Using the spin of an open shell in a 2-RDM bound: 7 electrons in 6 orbitals of the radical cation of performic acid

CH₂O₃⁺, the radical cation of performic acid (SMILES O=COO, with its heavy atoms numbered from the left). Bond lengths in Å: O1–C 1.17; C–H5 1.15. We keep 7 electrons in 6 atom-centred combinations of ROHF/6-31G* orbitals of the doublet, and freeze the other 24. They are 1 = sp(O1), 2 = sp(C→H5), 3 = s(H5), 4 = p(O1), 5 = p(C), 6 = p′(O1).

H = Σ h_pq E_pq + ½ Σ (pq|rs)(E_pq E_rs − δ_qr E_ps), where E_pq = a_p†a_q + b_p†b_q, and a and b annihilate up and down electrons. Our bounds are for this finite model, defined by these rounded integrals, with h_pq = h_qp, (pq|rs) = (qp|rs) = (rs|pq) and all others zero. Repulsion integrals under 2 were replaced by their mean field. All energies are in millihartree.
h11 = −4676, h22 = −3266, h33 = −2407, h44 = −4410, h55 = −2959, h66 = −4395, h12 = 17, h13 = −23, h14 = −1, h16 = 19, h23 = −366, h24 = 3, h25 = −4, h26 = 156, h35 = 8, h36 = −18, h45 = −189, h56 = −2
(11|11) = 914, (11|22) = 320, (11|33) = 224, (11|44) = 763, (11|55) = 323, (11|66) = 754, (22|22) = 836, (22|33) = 495, (22|44) = 366, (22|55) = 611, (22|66) = 375, (33|33) = 808, (33|44) = 246, (33|55) = 360, (33|66) = 252, (44|44) = 839, (44|55) = 377, (44|66) = 746, (55|55) = 610, (55|66) = 372, (66|66) = 820
(12|12) = 2, (14|14) = 109, (15|15) = 3, (16|16) = 107, (23|23) = 14, (25|25) = 66, (26|26) = 5, (35|35) = 3, (45|45) = 7, (46|46) = 41
(11|12) = 7, (11|13) = 8, (11|16) = 2, (11|23) = −6, (11|26) = 5, (11|36) = −6, (11|45) = −10, (22|12) = −10, (22|13) = −5, (22|16) = −9, (22|23) = 5, (22|26) = 12, (22|36) = 2, (33|12) = −6, (33|13) = −10, (33|16) = −11, (33|23) = 26, (33|25) = −2, (33|26) = 8, (33|35) = −2, (33|36) = −7, (33|45) = −2, (44|12) = 3, (44|13) = 5, (44|16) = 2, (44|23) = −7, (44|26) = −3, (44|36) = −4, (44|45) = 2, (55|12) = −4, (55|13) = −4, (55|16) = −2, (55|23) = −12, (55|26) = 2, (55|36) = 4, (55|45) = 3, (66|12) = 3, (66|13) = 5, (66|16) = 2, (66|23) = −7, (66|26) = −4, (66|36) = −4
(12|16) = 7, (13|16) = −2, (14|15) = −10, (14|24) = −2, (14|25) = 6, (15|25) = −7, (16|23) = −2, (16|36) = 2, (24|25) = −4, (25|46) = −4, (26|45) = −4

How cheaply can we narrow the window on the energy E of the lowest doublet, and how much comes from its spin alone? The variational 2-RDM (two-electron reduced density matrix) lower bound, or bootstrap, is a semidefinite program. Its unknowns are the one- and two-body moments (expectation values), and it minimizes ⟨H⟩ under conditions that the true state meets. The moments that it finds, the minimizer, need not be those of any state. They can be taken real, and averaged over spin rotations. For an open shell, averaging over rotations makes the program smaller but the bound weaker. We start with the sum rules ⟨N⟩ = 7, ⟨E_pq N⟩ = 7⟨E_pq⟩ and ⟨S²⟩ = ¾, and with ⟨O†O⟩ ≥ 0 for every O that removes two electrons (the P condition), adds two (Q) or moves one (G). Our plan from the start is to take the state with Sz = S in place of the average over rotations. In the first step we compare that with some cheap conditions, and then we set a target for the gap. At each later step we try further conditions, going on to larger ones, up to a limit, if none gains much. We shortlist them by their results, and from that list keep the cheapest that meets the target, or else the cheapest that gains at least nine tenths as much as the best.

For orbital 1, say, α1 = a1†a1, β1 = b1†b1, α1′ = 1 − α1, n1 = E11, m1 = 2 − n1, q1 = n1 − 1, S1 is its spin, and s1 projects on single occupation. A configuration lists the number of electrons in each orbital. The upper bound comes from a trial state, here the lowest doublet eigenvector, at −18281.48. Its main configurations, with their weights rounded down, are 211201 30.5%, 211111 19.8%, 220201 19.4%, 220111 11.1%, 202201 5.0%, 202111 3.5%. Numbers are computed in floating point unless they are called proved. Proved bounds are rounded outwards. Unproved energies and gains can be off by 1 in their last digit, as we round them so that they add up. Working uses the printed numbers, an expectation value given without working uses the unrounded moments, and a 0 may be a small number rounded.

Step 1. P, Q and G give −18291.85, which leaves a gap of 10.37. We show a few of the moments, rounded, in units of 10⁻⁴. We mostly pick ones that differ a lot from the trial state's, or that a test below depends on.
moment | meaning | trial state | minimizer
S2·S3 | spin correlation of sp(C→H5) and s(H5) | −3767 | −3866
S2·S4 | spin correlation of sp(C→H5) and p(O1) | −91 | −184
S2·S5 | spin correlation of sp(C→H5) and p(C) | 86 | 185
S3·S6 | spin correlation of s(H5) and p′(O1) | 500 | 584
S4·S5 | spin correlation of p(O1) and p(C) | −2913 | −3049
E62 | an electron from sp(C→H5) to p′(O1) | −2968 | −3123
E54n5 | an electron from p(O1) to p(C), times electrons in p(C) | 1242 | 1201
Against the trial state, the minimizer changes the terms of H that move no electrons by −11.7. Among the others, it saves most on moving an electron from sp(C→H5) to p′(O1) (−5.1), then a pair from sp(C→H5) to p(C) (−1.8).

To find the numbered tests, we scan thousands of simple inequalities and equations at the minimizer, and pick a few that it breaks, favouring short ones with a large estimated gain.

Erdahl's T2 condition is ⟨O†O + OO†⟩ ≥ 0 for any sum O of products of a creator followed by two annihilators. The three-body terms cancel.
(1) This tests the amplitude for moving an electron from p(O1) to p(C) with the T2 operators u = b5†a4a5, v = b4†a4a5 and w = b6†a5a6, writing (u,v) for ⟨u†v + vu†⟩.
(u,u) = ⟨α4α5β5′ + α4′α5′β5⟩ = ⟨½ s5 + ⅔ S4·S5⟩ = ½(4082) + ⅔(−3049) ≈ 8.3
(v,v) = ⟨α4β4′α5 + α4′β4α5′⟩ = ⟨½ s4 + ⅔ S4·S5⟩ = ½(4099) + ⅔(−3049) ≈ 16.8
(w,w) = ⟨α5α6β6′ + α5′α6′β6⟩ = ⟨½ s6 + ⅔ S5·S6⟩ = ½(9048) + ⅔(−362) ≈ 4283
(u,v) = ⟨b5†b4 − b5†b4α4 − b5†b4α5⟩ = ⟨−½ E54n5 + ½ E54m4⟩ = −½(1201) + ½(1225) = 12
(u,w) = ⟨a6†b5†b6a4⟩ = ⟨⅙ E54 + ⅙ E54q6 + ⅓ E64E56⟩ = ⅙(7862) + ⅙(539) + ⅓(−3711) ≈ 163
(v,w) = ⟨a4†b6†b4a6⟩ = ⟨−⅔ S4·S6⟩ = −⅔(340) ≈ −227
For O = 12u − 11v − w, (O,O) = 144(8.3) + 121(16.8) + 4283 − 264(12) − 24(163) + 22(−227) = −4563, which is impossible. The trial state gives 2865.

T1 is like T2, but for products of three annihilators.
(2) This tests the spins and occupations of sp(C→H5), s(H5) and p′(O1) with the T1 operators u = a2a3b6 and v = b2a3a6.
(u,u) = ⟨α2α3β6 + α2′α3′β6′⟩ = ⟨¼ + ¼ q2q3 + ¼ q2q6 + ¼ q3q6 + ⅓ S2·S3 − ⅓ S2·S6 − ⅓ S3·S6⟩ = 2500 + ¼(−3802) + ¼(−543) + ¼(−407) + ⅓(−3866) − ⅓(−663) − ⅓(584) ≈ 50
(v,v) = ⟨β2α3α6 + β2′α3′α6′⟩ = ⟨¼ + ¼ q2q3 + ¼ q2q6 + ¼ q3q6 − ⅓ S2·S3 − ⅓ S2·S6 + ⅓ S3·S6⟩ = 2500 + ¼(−3802) + ¼(−543) + ¼(−407) − ⅓(−3866) − ⅓(−663) + ⅓(584) ≈ 3016
(u,v) = ⟨−a2†b6†b2a6⟩ = ⟨⅔ S2·S6⟩ = ⅔(−663) = −442
For O = 6u + v, (O,O) = 36(50) + 3016 + 12(−442) = −488, which is impossible. The trial state gives 378. Mixing in 488/866 ≈ 56% of the trial state would repair it, so alone it can close at most that much of the gap.

T2′ extends T2 by letting each of its two squares add its own single annihilators, on any of the same orbitals, to O. Braces limit O to some orbitals. Three sets in braces give the orbitals for each of O's three factors. Doublet or quartet limits O to that spin.
A condition's cost is its number of Lagrange multipliers: one for an equation or inequality, and r(r + 1)/2 for each spin block with r rows, which makes 2034 for P, Q and G. Its least eigenvalue is that of its matrix at the current minimizer, in the moments' units, with a row for each distinct product of operators. Its gain is the rise in the bound when we add it and solve again.
Instead of averaging over rotations, we can take the member |ψ⟩ of the multiplet with Sz = S. Its up and down moments are then separate unknowns, the sum rules say that N↑ − 4, N↓ − 3 and S₊ = Σ a_p†b_p annihilate it, and each block has one change in Sz instead of one spin.
To search for good orbitals for a type of condition, we estimate the gains of many choices, solve with up to three of the most promising, and list the best. Other candidates may just take the orbitals of a numbered test. In all we solve with 10 conditions, and list 8.
condition | cost | least eigenvalue | gain
(2) alone | 1 | – | 0.17
T1 on {2}{3}{6} | 4 | −23 | 0.33
(1) for every choice of orbitals | 120 | – | 0.21
doublet T1 on {2,3}{4,5}{2,3,6} | 136 | −73 | 2.76
T2′ on {2,6}†{4,5}{4,5} | 139 | −47 | 0.50
quartet T1 | 210 | −38 | 1.63
T2 on {4,5,6} | 423 | −31 | 0.39
P, Q and G for Sz = S | 5772 | – | 6.57
Taking Sz = S gains most in this table, but we put a low cap on the others' cost. Adding all of T1 instead would gain 6.38 at a cost of 2695. As planned, we take Sz = S from now on, and the gap falls to 3.80. We set a target of 0.5.

Step 2.
moment | meaning | trial state | minimizer
q4 | excess electrons in p(O1) | 5669 | 5551
α4 − β4 | spin density of p(O1) | 345 | 424
α6 − β6 | spin density of p′(O1) | 8990 | 8906
S2·S5 | spin correlation of sp(C→H5) and p(C) | 86 | 174
E62 | an electron from sp(C→H5) to p′(O1) | −2968 | −2988

(3) In a doublet, the spins of p(O1) and p(C) are correlated equally along every axis, since 3 S4z S5z − S4·S5 has spin 2, which can't couple ½ to ½.
⟨3 S4z S5z − S4·S5⟩ = ⟨½ α4α5 − ½ β4α5 − ½ α4β5 + a4†b5†b4a5 + ½ β4β5⟩ = ½(36) − ½(1829) − ½(2180) + 1982 + ½(0) = −4.5, which is impossible.

(4) X = β4 + β5 − β1′ takes integer values, so X(X − 1) ≥ 0.
⟨½X(X − 1)⟩ = ⟨β1′ − β1′β4 − β1′β5 + β4β5⟩ = 19 − 17 − 12 + 0 = −10, which is impossible. The trial state gives 7.4. So alone it can close at most 10/17.4 ≈ 57% of the gap.

We can ask that a few orbitals have a positive reduced density matrix, with only the electron numbers and spins that the other orbitals can complete. Its higher moments are new unknowns, shared with any other condition on those orbitals. Spin-resolved P, Q and G count only the part of O|ψ⟩ whose spin equals its Sz = M ≥ 0. With O′ = [S₊, O] and O″ = [S₊, O′], its squared norm is ⟨O†O⟩ − ⟨O′†O′⟩/(2M + 2) + ⟨O″†O″⟩/(2(2M + 2)(2M + 3)). The quadrupole sum rules say that all two-body operators of spin 2 have zero expectation in a doublet.
We solve with 19 conditions, and list 12. From a long list like this one we also drop some at random, but never the best of all.
condition | cost | least eigenvalue | gain
(4) alone | 1 | – | 0.11
T2 on {1,3} | 116 | −0.90 | 0.00
quadrupole sum rules | 120 | – | 0.33
density matrix of {1,4,5} | 218 | – | 0.15
T2 on {2,3,6}†{4,5}{4,5} | 252 | −37 | 0.37
T2′ on {4,5}†{2,3}{2,3} | 348 | −15 | 0.05
T1 on {2,3,4,5} | 620 | −20 | 0.67
T2 on {4,5}†{2,3,6}{2,3,6} | 642 | −33 | 0.62
spin-resolved P | 786 | −5.7 | 0.06
spin-resolved Q | 786 | −4.9 | 0.07
density matrices of {1,2,3}, {2,3,5}, {2,3,6} and {4,5,6} | 872 | – | 1.67
spin-resolved G | 3294 | −12 | 0.32
We keep the density matrices of {1,2,3}, {2,3,5}, {2,3,6} and {4,5,6}, and the gap falls to 2.13.

Step 3.
moment | meaning | trial state | minimizer
α3 − β3 | spin density of s(H5) | 1241 | 1285
α6 − β6 | spin density of p′(O1) | 8990 | 8936
S2·S4 | spin correlation of sp(C→H5) and p(O1) | −91 | −142
S2·S5 | spin correlation of sp(C→H5) and p(C) | 86 | 144
E62 | an electron from sp(C→H5) to p′(O1) | −2968 | −2991

(5) In a doublet, the spins of sp(C→H5) and s(H5) are correlated equally along every axis, since S2·S3 − 3 S2z S3z has spin 2, which can't couple ½ to ½.
⟨S2·S3 − 3 S2z S3z⟩ = ⟨−½ α2α3 + ½ β2α3 + ½ α2β3 − a2†b3†b2a3 − ½ β2β3⟩ = −½(261) + ½(3070) + ½(2218) − 2513 − ½(6) = −2.5, which is impossible.

We solve with 22 conditions, and list 12.
condition | cost | least eigenvalue | gain
quadrupole sum rules | 120 | – | 0.20
T1 on {2,3,5,6} | 620 | −25 | 0.20
T2′ on {2,3,6}†{4,5}{4,5} | 662 | −24 | 0.10
T2 on {4,5}†{2,6}{4,5} | 672 | −19 | 0.12
spin-resolved Q | 786 | −2.1 | 0.02
spin-resolved P | 786 | −1.8 | 0.02
T2′ on {1,2,5} | 1896 | −0.82 | 0.01
T2 on {4,5}†{2,3,6}{2,3,4,6} | 1962 | −30 | 0.37
T2′ on {2,3,4,5}†{5}{2,3,4,5} | 2508 | −1.7 | 0.02
T1 on {2,3,4,5,6} | 2660 | −41 | 0.94
spin-resolved G | 3294 | −8.0 | 0.16
T2 on {4,5}†{2,3,4,5,6}{2,3,4,5,6} | 5390 | −31 | 0.57
We keep T1 on {2,3,4,5,6}, and the gap falls to 1.19.

Step 4.
moment | meaning | trial state | minimizer
α3 − β3 | spin density of s(H5) | 1241 | 1276
α6 − β6 | spin density of p′(O1) | 8990 | 8947
S2·S5 | spin correlation of sp(C→H5) and p(C) | 86 | 105
S3·S5 | spin correlation of s(H5) and p(C) | −102 | −123
E62 | an electron from sp(C→H5) to p′(O1) | −2968 | −2993
Against the trial state, the minimizer changes the terms of H that move no electrons by −1.05. Among the others, it saves most on moving an electron from sp(C→H5) to p′(O1) (−0.82).

(6) In a doublet, the spins of sp(C→H5) and p′(O1) are correlated equally along every axis, since 3 S2z S6z − S2·S6 has spin 2, which can't couple ½ to ½.
⟨3 S2z S6z − S2·S6⟩ = ⟨½ α2α6 − ½ β2α6 − ½ α2β6 + a2†b6†b2a6 + ½ β2β6⟩ = ½(5618) − ½(5995) − ½(441) + 398 + ½(16) = −3, which is impossible.

We solve with 14 conditions, and list 12.
condition | cost | least eigenvalue | gain
quadrupole sum rules | 120 | – | 0.10
T1 on {1,2,4,5} | 620 | −1.8 | 0.03
spin-resolved Q | 786 | −1.0 | 0.02
spin-resolved P | 786 | −0.37 | 0.01
T2 on {1,3,6} | 1422 | −0.87 | 0.01
T2′ on {1,2,3,4,6}†{4,5}{4,5} | 1436 | −1.7 | 0.01
spin-resolved G | 3294 | −1.9 | 0.07
T2 on {4,5}†{2,3,4,5,6}{2,3,4,5,6} | 5390 | −1.1 | 0.01
T2 on {1,2,3,6} | 8432 | −4.0 | 0.07
all of T1 | 8610 | −6.6 | 0.44
T2′ on {2,3,4,5} | 9912 | −3.9 | 0.11
T2′ on {1,2,3,4,5,6}†{4,5}{2,3,4,5} | 14040 | −7.3 | 0.27
The last addition has cut the gain of T2 on {4,5}†{2,3,4,5,6}{2,3,4,5,6} from 0.57 to 0.01. We keep all of T1, and the gap falls to 0.75.

Step 5. The unit is now 10⁻⁵.
moment | meaning | trial state | minimizer
q4q6 | excess electrons in p(O1) times excess electrons in p′(O1) | 150 | −36
q5q6 | excess electrons in p(C) times excess electrons in p′(O1) | −154 | 49
α3 − β3 | spin density of s(H5) | 12406 | 12745
α6 − β6 | spin density of p′(O1) | 89903 | 89558
E62 | an electron from sp(C→H5) to p′(O1) | −29683 | −29908

(7) In a doublet, the spins of sp(O1) and sp(C→H5) are correlated equally along every axis, since S1·S2 − 3 S1z S2z has spin 2, which can't couple ½ to ½.
⟨S1·S2 − 3 S1z S2z⟩ = ⟨½ α1′α2 − ½ β1′α2 − ½ α1′β2 − a1†b2†b1a2 + ½ β1′β2⟩ = ½(74) − ½(74) − ½(37) − 19 + ½(62) = −6.5, which is impossible.

We solve with 11 conditions, and list 9.
condition | cost | least eigenvalue | gain
quadrupole sum rules | 120 | – | 0.06
density matrix of {1,2,5} | 218 | – | 0.00
spin-resolved Q | 786 | −2.9 | 0.00
spin-resolved P | 786 | −0.06 | 0.00
T2 on {1,2,5} | 1422 | −8.8 | 0.00
spin-resolved G | 3294 | −15 | 0.03
T2′ on {1,2,3,4,5,6}†{4,5}{2,3,4,5} | 14040 | −58 | 0.20
T2′ on {2,3,4,5,6} | 36960 | −112 | 0.48
T2′ on {1,2,3,4,5,6}†{2,4,5}{2,3,4,5,6} | 40026 | −113 | 0.52
We keep T2′ on {2,3,4,5,6}, and the gap falls to 0.27.

That meets the target. All three spin-resolved conditions and the quadrupole sum rules, in place of our additions, would leave 3.08. Leaving out each addition in turn would lose 0.03, 0.00, 0.17 and 0.48. So all of T1, the costliest that the target can spare, could now be dropped, which would save 8610 and leave a gap of 0.44. For comparison, P, Q and G for Sz = S would leave 0.96 with all of T1 at a cost of 8610, or 0.05 with all of T2′ at a cost of 109632.

For the conditions that we kept, the Lagrange multipliers write H as a constant plus terms with nonnegative expectation values (a sum-of-squares certificate, too long to print). Rounding them and the trial state, checking in exact arithmetic and rounding the result outwards proves −18281.75 ≤ E ≤ −18281.47.
Evaluating the certificate in the trial state shows where the remaining gap is, rounded so as to add up: 0.04 in Q, 0.04 in G, 0.02 in the density matrices of {1,2,3}, {2,3,5}, {2,3,6} and {4,5,6}, 0.05 in all of T1 and 0.12 in T2′ on {2,3,4,5,6}. The other conditions have under 0.01 each.